Band bottom of a tetragonal array of antidots with space group P4/nmm

A particle in the infinite continuum has H = −∇²/(4π²) + V. The cell is spanned by perpendicular vectors of lengths 1, 1 and 1.25. With centres in fractional coordinates, V = 0.6 in balls of radius 0.33 centred at (1/4, 1/4, 0.05) and (3/4, 3/4, 0.95); and V = 0 elsewhere. Bound its least energy E₀.

Bounds are rounded outwards (lower ones down, upper ones up), and each term in a sum's upper bound is rounded up. Percentage widths come from the printed numbers.

The balls fill f = 2×(4π/3)×0.33³/1.25 ≈ 0.24085 of the cell. So ⟨V⟩ ≈ 0.14451, its variance is σ² ≈ 0.06582, and 0 ≤ E₀ ≤ 0.1446. Wave vectors are listed in the reciprocal basis, so exp(2πi G·r) is periodic for integers G = (h, j, l), and |G|² = h² + j² + 0.64l². The ground state is periodic, and every wave but the constant has kinetic energy t = |G|² ≥ 0.64. Temple's bound is ⟨V⟩ − σ²/(0.64 − ⟨V⟩) ≥ 0.011. Capping all those t at 0.64 lowers H to 0.64 + V minus 0.64 times the projector on the constant. So E is a lower bound if 0.64 + V − E is positive, with harmonic mean at least 0.64. At E = 0.0797 that mean is 1/(0.24085/1.1603 + 0.75915/0.5603) ≈ 0.64001.

The Fourier coefficients are V(G) = V f F S, where F = 3(sin x − x cos x)/x³ at x = 2π|G| × radius, and S is the mean of exp(−2πi G·r) over the centres. Let w sum |V(G)|² over a set of equivalent G, so that by Parseval the w total σ². Among the first shells, it vanishes for (1, 0, 0). Off the constant, H ≥ t, so by the Schur complement any E below 0.64 with Σ w/(t − E) ≤ ⟨V⟩ − E is a lower bound. Try E = 0.0893, with F and w calculated from unrounded values:

G | count | t | x | F | S | w | w/(t − 0.0893) ≤
(0, 0, 1) | 2 | 0.64 | 1.66 | 0.751 | 0.951 | 0.02128 | 0.03865
(1, 0, 1) | 8 | 1.64 | 2.66 | 0.451 | −0.309 | 0.00325 | 0.00210
(1, 1, 0) | 4 | 2 | 2.93 | 0.366 | −1 | 0.01119 | 0.00586
(0, 0, 2) | 2 | 2.56 | 3.32 | 0.254 | 0.809 | 0.00176 | 0.00072
(1, 1, 1) | 8 | 2.64 | 3.37 | 0.240 | −0.951 | 0.008692 | 0.00341
(1, 0, 2) | 8 | 3.56 | 3.91 | 0.106 | −0.588 | 0.000645 | 0.00019
(2, 0, 0) | 4 | 4 | 4.15 | 0.058 | −1 | 0.000281 | 0.00008

The remaining 0.0187, or 28% of σ², has t ≥ 4.56 and adds at most 0.00419. The total, 0.05520, is under ⟨V⟩ − E ≥ 0.05521, so E₀ ≥ 0.0893, which beats 0.0797.

Now keep all waves below t = Λ, and write [g] for a function's matrix in them. Schur's bound subtracts ([V²] − [V]²)/(Λ − E) from [V]. Capping the kinetic energy at Λ replaces [V] by [1/(Λ + V − E)]⁻¹ − Λ + E, since a positive g is at least [1/g]⁻¹. Either way, E is a lower bound if t plus that matrix has no eigenvalue below E.

waves | Λ | Ritz (upper) | Schur | capped | width/(⟨V⟩ − E₀) | time
1 | 0.640 | 0.145 | 0.035 | 0.079 | 174% | 12 ms
19 | 2.56 | 0.1092 | 0.1018 | 0.1025 | 18% | 17 ms
41 | 4.56 | 0.1073 | 0.1043 | 0.1045 | 7.4% | 23 ms
139 | 9.64 | 0.10682 | 0.10583 | 0.10586 | 2.5% | 0.1 s
399 | 18.2 | 0.10661 | 0.10622 | 0.10623 | 1.0% | 0.9 s
1011 | 33.4 | 0.10652 | 0.10636 | 0.10636 | 0.42% | 9.0 s

So 0.10636 ≤ E₀ ≤ 0.10652. The table's percentages take ⟨V⟩ − E₀ as 0.03799. From 139 waves on, the width falls about as Λ^−1.4. The Ritz state has kinetic energy 0.030, and 13% of its weight in the balls, which fill 24%.

Second-order perturbation theory has Σw/t ≈ 0.03325 + 0.00198 + 0.00560 + 0.00069 + 0.00329 + 0.00018 + 0.00007, plus at most 0.00411. Its energy, in [0.0953, 0.0995], is provably too low.

At other strengths:

V scaled by | ⟨V⟩ | capped, one wave | E₀ from 399 waves
−1 | −0.1445 | −0.2848 | [−0.19750, −0.19670]
0.25 | 0.0361 | 0.0304 | [0.03334, 0.03338]
1 | 0.1445 | 0.0797 | [0.10623, 0.10661]
4 | 0.5780 | 0.1269 | [0.2217, 0.2242]